Three spin-½ fermions on a ring with a barrier

Three spin-½ fermions (ħ = m = 1) move in the continuum on a ring of circumference 12, with −6 ≤ x ≤ 6, in the potential v(x) = χ[−0.25, 0.25], where χ is 1 on its interval and 0 elsewhere. They have the Rydberg-dressed repulsion w(r) = 0.5/[1 + (r/2)⁶] along the chord r = (12/π)|sin(πΔx/12)|. E is the lowest doublet without flux. What does a flux Φ of half a quantum do?

Bounds, including those on w and one-particle levels, are rounded outwards (lower ones down, upper ones up). Gaps come from the printed numbers.

The lowest one-particle levels are:
Φ | orbital | free wavenumber | energy to first order in v | certified at least
0 | 1 | 0 | 0 + 0.042 | 0.020
0 | 2, 3 | ±(1/6)π | 0.137 + 0.042 ± 0.041 | 0.137, 0.205
0 | 4, 5 | ±(1/3)π | 0.548 + 0.042 ± 0.040 | 0.550, 0.628
½ | 1, 2 | ±(1/12)π | 0.034 + 0.042 ± 0.042 | 0.034, 0.086
½ | 3, 4 | ±(1/4)π | 0.308 + 0.042 ± 0.041 | 0.309, 0.384
Dropping w gives E ≥ 2 × 0.020 + 0.137 = 0.177, and w ≥ w(12/π) ≥ 0.010 for each of three pairs raises that to 0.207.

A preliminary trial state gives E ≤ 0.55. Bazley's inequality w ≥ P[P(w + c)⁻¹P]⁻¹P − c holds for any projection P and shift c > 0. If P keeps the orbital products with energy under the cutoff 0.55 + 3c, all others stay at or above 0.55, and a finite matrix gives the bound. Projected singly, the pairs in the orbitals (1,1,2), even or odd under exchange, would trade means for harmonic means:
pair | number | ⟨w⟩ | 1/⟨1/(w + 0.1)⟩ − 0.1
(1,1) even | 1 | 0.216 | 0.100
(1,2) odd | 1.5 | 0.192 − 0.135 ≈ 0.057 | 0.032
(1,2) even | 0.5 | 0.192 + 0.135 ≈ 0.327 | 0.206
First order is about 0.177 + 0.216 + 1.5 × 0.057 + 0.5 × 0.327 ≈ 0.642. The cutoff 0.85 keeps 17 doublets and gives 0.525. The best trial state's main configurations in the first eight orbitals have these uncertified weights.
orbitals | energy | in that matrix's lowest state | in the best trial state
(1,1,2) | 2 × 0.020 + 0.137 = 0.177 | 0.8188 | 0.8169
(1,2,3) | 0.020 + 0.137 + 0.205 = 0.362 | 0.0694 | 0.0638
(2,3,3) | 0.137 + 2 × 0.205 = 0.547 | 0.0632 | 0.0612
(1,3,4) | 0.020 + 0.205 + 0.550 = 0.775 | 0.0188 | 0.0182
(1,2,5) | 0.020 + 0.137 + 0.628 = 0.785 | 0.0176 | 0.0181
(1,1,4) | 2 × 0.020 + 0.550 = 0.590 | 0.0116 | 0.0110
(2,3,5) | 0.137 + 0.205 + 0.628 = 0.970 | left out | 0.0022
all others | – | 0.0006 | 0.0086

Rayleigh–Ritz gives upper bounds, and gaps are relative to w's effect, 0.372.
c | cutoff | states | lower | upper | gap | time
0.1 | 0.85 | 17 | 0.525 | 0.561 | 9.7% | 90 ms
0.3 | 1.45 | 41 | 0.5422 | 0.5523 | 2.7% | 0.10 s
0.7 | 2.65 | 111 | 0.5473 | 0.5494 | 0.56% | 0.13 s
1.5 | 5.05 | 302 | 0.54859 | 0.54889 | 0.081% | 0.23 s
3 | 9.55 | 795 | 0.548787 | 0.548812 | 0.0067% | 0.97 s
So 0.548787 ≤ E ≤ 0.548812. The trial state has ⟨Σw⟩ ≈ 0.298 and largest natural occupations 1.781, 0.979, 0.197, 0.025.

The same method encloses the other states.
state | bound without w | main orbitals and weight | lower | upper | minus E
lowest quartet at Φ = 0 | 0.362 | (1,2,3), 98% | 0.599028 | 0.599043 | [0.050216, 0.050256]
lowest doublet at Φ = ½ | 0.154 | (1,1,2), 81% | 0.526029 | 0.526055 | [−0.022783, −0.022732]
lowest quartet at Φ = ½ | 0.429 | (1,2,3), 97% | 0.6607321 | 0.6607401 | [0.1119201, 0.1119531]
The flux lowers the ground state by between 0.022732 and 0.022783. The ground state is a doublet at both fluxes.

Other repulsions give:
w | ground state at Φ = 0 | at Φ = ½ | shift
0.05/[1 + (r/2)⁶] | doublet [0.22379, 0.22381] | doublet [0.20054, 0.20056] | [−0.02327, −0.02323]
0.125/[1 + (r/2)⁶] | doublet [0.28739, 0.28742] | doublet [0.26470, 0.26473] | [−0.02272, −0.02266]
0.25/[1 + (r/2)⁶] | doublet [0.38393, 0.38397] | doublet [0.36168, 0.36172] | [−0.02229, −0.02221]
0.75/[1 + (r/2)⁶] | doublet [0.68472, 0.68491] | doublet [0.66100, 0.66119] | [−0.02391, −0.02353]